When does a Dirac level dive? Critical couplings of the softened Coulomb field (r + 1)/(r² + r + 1)

In the continuum in three dimensions (ħ = c = 1, unit mass), the radial Dirac equations are G′ + κG/r = (1 + E − V)F and F′ − κF/r = (1 − E + V)G. Here V = −ζf, with f = (r + 1)/(r² + r + 1). For κ = −1, 1 and −2, bound the ζ at which the lowest level reaches the lower continuum, E = −1. Errors are relative to that ζ.

Bounds are rounded outwards (lower ones down, upper ones up). Errors come from the printed numbers.

At E = −1, eliminating F leaves the form ∫[(G′ + κG/r)²/(ζf) + (2 − ζf)G²] dr, which is positive until the level dives. Completing the square with any y(r) gives ζ ≥ inf L, where L = (2 + y′ − 2κy/r)/((1 + y²)f). Setting the form to zero for a trial G, with averages in G², gives ζ ≤ (1 + √(1 + PK))/P, with P = ⟨f⟩ and K = ⟨(G′/G + κ/r)²/f⟩. From a simple start, and with coefficients from convex optimization, each step adds the term that does best and can be rounded and proved in interval arithmetic, with near ties going to the shorter formula. A few of the others, picked by rank, are compared with it, using unrounded and uncertified optima. The tables give L at a few radii, the lower bound's error, and the time to round and prove it. Errors are measured from the middle of a validated node count's interval.

Take κ = −1.
1. With y = 0.5, L = (2 + 1/r)/(1.25f) ≥ 3.52, tightest at r ≈ 0.77.
2. Adding e^(−0.5r) removes 99% of the error. That gain would be 99% as large with r e^(−0.2r) and 44% with r e^(−5r). With y = 1.425 − 1.4236e^(−0.5r), y′ + 2y/r = 2.85/r + 0.7118(r − 4)e^(−0.5r)/r and L ≥ 4.0504, tightest at r ≈ 0.44 and 1.4.
A node count gives 4.05777 < ζ < 4.05778.
step | L(0.2) | L(0.48) | L(0.88) | L(1.5) | L(3) | error | time
1 | 5.79 | 3.78 | 3.54 | 4.05 | 6.07 | 13% | 7 ms
2 | 4.0703 | 4.0507 | 4.0547 | 4.0511 | 4.229 | 0.18% | 0.1 s
G = r e^(−1.4r) has P ≈ 0.675934 and K = ⟨1.4²/f⟩ ≈ 3.12375, so ζ ≤ 4.090 (0.79%). G = r^(3/2) e^(−2r) has P ≈ 0.689260 and K = ⟨(0.5/r − 2)²/f⟩ ≈ 3.30783, so ζ ≤ 4.079 (0.52%).

Take κ = 1.
1. With y = −0.5, L = (2 + 1/r)/(1.25f) ≥ 3.52, tightest at r ≈ 0.77.
2. Adding 1/√r removes 96% of the error. That gain would be 96% as large with 1/(0.2 + r). With y = 1.4 − 1.746/√r, y′ − 2y/r = −2.8/r + 4.365/r^(3/2) and L ≥ 4.759, tightest at r ≈ 0.53 and 1.4.
3. Adding r e^(−0.5r) removes 44% of the error. That gain would be 98% as large with r/√(1 + r²). With y = 2.17 − 2.144/√r − 0.605r e^(−0.5r), y′ − 2y/r = −4.34/r + 5.36/r^(3/2) + 0.3025(2 + r)e^(−0.5r) and L ≥ 4.784, tightest at r ≈ 0.39, 1.3 and 5.0.
A node count gives 4.81610 < ζ < 4.81611.
step | L(0.2) | L(0.52) | L(0.96) | L(1.6) | L(3) | error | time
1 | 5.79 | 3.70 | 3.58 | 4.17 | 6.07 | 27% | 10 ms
2 | 5.230 | 4.760 | 4.778 | 4.775 | 5.372 | 1.2% | 50 ms
3 | 4.980 | 4.802 | 4.802 | 4.805 | 4.889 | 0.67% | 0.2 s
G = r² e^(−1.9r) has P ≈ 0.601200 and K = ⟨(3/r − 1.9)²/f⟩ ≈ 4.36159, so ζ ≤ 4.830 (0.29%). G = r^(5/2) e^(−2.3r) has P ≈ 0.599745 and K = ⟨(3.5/r − 2.3)²/f⟩ ≈ 4.30159, so ζ ≤ 4.8222 (0.13%).

Take κ = −2.
1. With y = 0.6, L = (2 + 2.4/r)/(1.36f) ≥ 4.84, tightest at r ≈ 1.1.
2. Adding e^(−0.5r) removes 98% of the error. That gain would be 99.8% as large with r e^(−0.2r). With y = 1.36 − 1.3537e^(−0.5r), y′ + 4y/r = 5.44/r + 0.67685(r − 8)e^(−0.5r)/r and L ≥ 5.3042, tightest at r ≈ 0.59 and 1.5.
3. Adding r/√(4 + r²) removes 48% of the error. That gain would be 72% as large with ln(1 + 0.5r). With y = 1.9 − 1.9e^(−0.5r) − 0.4614r/√(4 + r²), y′ + 4y/r = 7.6/r + 0.95(r − 8)e^(−0.5r)/r − 1.8456(5 + r²)/(4 + r²)^(3/2) and L ≥ 5.3086, tightest at r ≈ 0.88 and 1.7.
A node count gives 5.31344 < ζ < 5.31345.
step | L(0.4) | L(0.72) | L(1.2) | L(1.8) | L(3) | error | time
1 | 6.55 | 5.10 | 4.87 | 5.29 | 6.69 | 8.9% | 10 ms
2 | 5.3139 | 5.3056 | 5.3064 | 5.3090 | 5.462 | 0.17% | 90 ms
3 | 5.3381 | 5.3100 | 5.3096 | 5.3088 | 5.3784 | 0.091% | 90 ms
G = r² e^(−1.9r) has P ≈ 0.601200 and K = ⟨1.9²/f⟩ ≈ 6.40564, so ζ ≤ 5.327 (0.26%). G = r^(5/2) e^(−2.4r) has P ≈ 0.6133344 and K = ⟨(0.5/r − 2.4)²/f⟩ ≈ 6.707520, so ζ ≤ 5.3175 (0.076%).

The local and trial bounds alone prove that κ = −1 dives before κ = 1, and prove that κ = 1 dives before κ = −2.